Bazley's bounds for two particles in a two-dimensional trap, with inverse-quartic repulsion

Two particles in ℝ² have H = ½(p₁² + p₂² + r₁² + r₂²) + V in oscillator units, with V = 20/r⁴ at distance r. E is the lowest level with relative angular momentum 3 (as for polarized fermions) and an unexcited centre of mass.

Bounds are rounded outwards (lower ones down, upper ones up). Gaps and other percentages come from the printed numbers.

Write the state as f(r) times the free r³ exp(−r²/4). On f, H = 5 + K + V, and means ⟨…⟩ have the weight r⁷ exp(−r²/2). Here Krᵏ = k rᵏ − k(k + 6) rᵏ⁻², so Kr² = −16 + 2r². ⟨Krᵏ⟩ = 0 gives ⟨r⁻⁴⟩ = 1/24, ⟨r⁻²⟩ = 1/6, ⟨r²⟩ = 8, ⟨r⁴⟩ = 80, ⟨r⁶⟩ = 960 and ⟨r⁸⟩ = 13440.

K has eigenfunctions f₀ = 1 and f₁ = 1 − (1/8)r², at 0 and 2, and ⟨f₁²⟩ = ⟨1 − (1/4)r² + (1/64)r⁴⟩ = 1 − 2 + 5/4 = 1/4. If P projects on the first n, Schwarz's inequality gives Bazley's V ≥ P(PV⁻¹P)⁻¹P. K plus this smaller operator is an n × n matrix with all other levels untouched, so its levels are lower bounds. V⁻¹ = r⁴/20 needs
⟨f₀|r⁴|f₀⟩ = ⟨r⁴⟩ = 80
⟨f₀|r⁴|f₁⟩ = ⟨r⁴ − (1/8)r⁶⟩ = 80 − 120 = −40
⟨f₁|r⁴|f₁⟩ = ⟨r⁴ − (1/4)r⁶ + (1/64)r⁸⟩ = 80 − 240 + 210 = 50.
Normalized, V⁻¹ ≈ [[4.000, −4.000], [−4.000, 10.00]], which is inverted before rounding.
n = 1 gives the level 20/80 ≈ 0.250 < 2, so E − 5 ≥ 0.250.
For n = 2, inverting and adding K gives [[0.4167, 0.1667], [0.1667, 2.1667]], with lowest eigenvalue 1.2917 − √(0.875² + 0.1667²) ≈ 0.401 < 4, so E − 5 ≥ 0.400.

From above, ⟨1/r⁴ − (1/8)/r²⟩ = 1/24 − 1/48 = 1/48 and ⟨1/r⁴ − (1/4)/r² + 1/64⟩ = 1/24 − 1/24 + 1/64 = 1/64 give the Ritz matrix [[0.833, 0.833], [0.833, 3.250]], with lowest eigenvalue 2.0415 − √(1.2085² + 0.833²) ≈ 0.574. Here are the bounds on E − 5, with gaps relative to V's shift of this level, about 0.530.
n | lower | upper | gap
1 | 0.250 | 0.834 | 110%
2 | 0.400 | 0.574 | 33%
4 | 0.501 | 0.536 | 6.6%
8 | 0.5282 | 0.5306 | 0.45%
16 | 0.530359 | 0.530427 | 0.013%
32 | 0.530376 | 0.530390 | 0.0026%
The last step divides the gap by 0.013/0.0026 ≈ 5.0, and 74% of the rest is the lower bound's, measured from the middle of the final enclosure. Inner projections and Rayleigh–Ritz on 24 powers of r, odd ones included (0.22 s), give 0.5303863132 ≤ E − 5 ≤ 0.5303863211. Altogether 5.5303863132 ≤ E ≤ 5.5303863211.